When does the finite-range well r³(1 − r) first bind in the d wave? Pointwise and averaged bounds

Take H = −∇² − g v(r) (ħ = 1, mass ½) in the continuum in three dimensions, with v(r) = r³(1 − r) for r < 1 and v = 0 beyond. Bound states with ℓ = 2 appear at g = g₁, g₂, …. Write the radial function at zero energy as r²f, and bound g₁ by iterating from f₀ = 1. Compare the start 1 − 5r/6, and the case of ℓ = 3.

Bounds are rounded outwards (lower ones down, upper ones up), and Temple's parameter ρ is rounded down. Errors and gaps come from the printed numbers.

Let h = Gf be the bounded solution of −h″ − 6h′/r = v f on r ≤ 1 with h′(1) = −5h(1), which joins on to the radial function 1/r³ outside. G has a positive kernel and eigenvalues 1/gⱼ, so g₁ lies between the extremes of f/Gf for any positive f (Collatz–Wielandt). Put fₙ₊₁ = Gfₙ.

v f₀ = r³ − r⁴
f₁ = 1/150 − r⁵/50 + r⁶/66
f₀/f₁ has its minimum 1/(1/150) = 150 at r = 0, and has its maximum 1/(1/550) = 550 at r = 1. Indeed f₀ − 150f₁ = r⁵(33 − 25r)/11 ≥ 0.
v f₁ = r³/150 − r⁴/150 − r⁸/50 + 29r⁹/825 − r¹⁰/66
f₂ = 169/5445000 − r⁵/7500 + r⁶/9900 + r¹⁰/7500 − 29r¹¹/145200 + r¹²/13464
f₁/f₂ has its minimum (1/150)/(169/5445000) = 36300/169 ≈ 214.79 at r = 0, and has its maximum (1/550)/(37/5610000) = 10200/37 ≈ 275.68 at r = 1. Then f₃ and f₄ are found in the same way, but not written out.

G is symmetric, so aᵢ₊ⱼ = ∫₀¹ r⁶ v fᵢ fⱼ dr depends only on i + j, and each aₖ/aₖ₊₁ is a Rayleigh quotient above g₁.
a₀ = 1/10 − 1/11 = 1/110 ≈ 0.009090909
a₁ = 1/1500 − 1/1650 − 1/750 + 29/13200 − 1/1122 = 37/1122000 ≈ 0.00003297683, a₀/a₁ = 10200/37 ≈ 275.6757
a₂ ≈ 1.299046×10⁻⁷, a₁/a₂ = 54059775/212956 ≈ 253.8542
a₃ ≈ 5.204113×10⁻¹⁰, a₂/a₃ ≈ 249.6191
a₄ ≈ 2.093083×10⁻¹², a₃/a₄ ≈ 248.6339

Temple's inequality needs a number ρ ≤ g₂. Here Tr G = ∫₀¹ r v dr/5 = 1/150 ≈ 0.0066667, so g₁ ≤ a₁/a₂ ≤ 253.9 gives g₂ ≥ 1/(1/150 − 1/253.9) ≥ 366. With ρ = 366, g₁ ≥ (ρaₖ₊₁ − aₖ)/(ρaₖ₊₂ − aₖ₊₁) if the numerator is positive, and k = 0 gives about 0.00297861/0.0000145683. The row for fₙ gives the extremes of fₙ₋₁/fₙ, and then Temple's lower and Rayleigh's upper bound from the unrounded moments up to a₂ₙ, each pair with its relative gap.

iterate | least ratio | greatest | gap/g₁ | Temple | Rayleigh | gap/g₁
f₁ | 150 | 550 | 161% | 204 | 253.9 | 20%
f₂ | 214 | 276 | 25% | 246.5 | 248.64 | 0.86%
f₃ | 238 | 253.9 | 6.4% | 248.19 | 248.329 | 0.056%
f₄ | 245.4 | 249.7 | 1.7% | 248.3000 | 248.3087 | 0.0035%

A validated node count gives 248.30720 < g₁ < 248.30721, and g₂ ≈ 963.3. Measured from the middle of that interval, the last step divided the least ratio's error by 3.5 and Rayleigh's by 15. Knowing g₂ ≥ 963 would raise Temple's bound at f₂ to 248.290, and cut its error from 0.73% to 0.0069%.

Starting instead from f₀ = 1 − 5r/6:
v f₀ = r³ − 11r⁴/6 + 5r⁵/6
f₁ = 17/6300 − r⁵/50 + r⁶/36 − 5r⁷/504
f₀/f₁ has an interior minimum just above 230 at r ≈ 0.64, and has its maximum 1/(17/6300) = 6300/17 ≈ 370.59 at r = 0.
v f₁ = 17r³/6300 − 17r⁴/6300 − r⁸/50 + 43r⁹/900 − 19r¹⁰/504 + 5r¹¹/504
f₂ = 283/25740000 − 17r⁵/315000 + 17r⁶/415800 + r¹⁰/7500 − 43r¹¹/158400 + 19r¹²/102816 − 5r¹³/117936
f₁/f₂ has an interior minimum just above 243.2 at r ≈ 0.54, and has its maximum (1/1800)/(1321/605880000) = 336600/1321 ≈ 254.81 at r = 1.
a₀ = 1/10 − 8/33 + 85/432 − 25/468 = 283/308880 ≈ 0.0009162134
a₁ = 1151/313956000 ≈ 3.666119×10⁻⁶, a₀/a₁ = 41134050/164593 ≈ 249.9137
a₂ ≈ 1.4746131×10⁻⁸, a₁/a₂ ≈ 248.6156
So a₁/a₂ gives g₁ ≤ 248.62, an error of 0.13% instead of 2.3%, and f₁/f₂ lies between 243.2 and 254.9, a gap of 4.7% instead of 25%.

For ℓ = 3, the radial function is r³f, −h″ − 8h′/r = v f with h′(1) = −7h(1), and aᵢ₊ⱼ = ∫₀¹ r⁸ v fᵢ fⱼ dr. From f₀ = 1:
v f₀ = r³ − r⁴
f₁ = 1/210 − r⁵/60 + r⁶/78
f₀/f₁ has its minimum 1/(1/210) = 210 at r = 0, and has its maximum 1/(1/1092) = 1092 at r = 1. Indeed f₀ − 210f₁ = 7r⁵(13 − 10r)/26 ≥ 0.
v f₁ = r³/210 − r⁴/210 − r⁸/60 + 23r⁹/780 − r¹⁰/78
f₂ = 47/3153150 − r⁵/12600 + r⁶/16380 + r¹⁰/10200 − 23r¹¹/154440 + r¹²/17784
f₁/f₂ has its minimum (1/210)/(47/3153150) = 15015/47 ≈ 319.47 at r = 0, and has its maximum (1/1092)/(43/22221108) = 20349/43 ≈ 473.23 at r = 1.
a₀ = 1/12 − 1/13 = 1/156 ≈ 0.006410256
a₁ = 1/2520 − 1/2730 − 1/1020 + 23/14040 − 1/1482 = 43/3174444 ≈ 0.00001354568, a₀/a₁ = 20349/43 ≈ 473.2326
a₂ ≈ 3.2374145×10⁻⁸, a₁/a₂ = 593993400/1419643 ≈ 418.4104
a₃ ≈ 7.9776378×10⁻¹¹, a₂/a₃ ≈ 405.8112
a₄ ≈ 1.9832708×10⁻¹³, a₃/a₄ ≈ 402.2465
Tr G² = 1/140140 ≈ 7.1357×10⁻⁶ and g₁ ≤ a₁/a₂ ≤ 418.5 allow ρ = 837. Temple's quotient at f₂ is about (3.43987×10⁻⁸)/(8.62234×10⁻¹¹), so the moments give 398.9 ≤ g₁ ≤ 402.3, while f₁/f₂ lies between 319 and 474. These gaps are 0.85% and 39% of the node count's g₁ ≈ 400.7.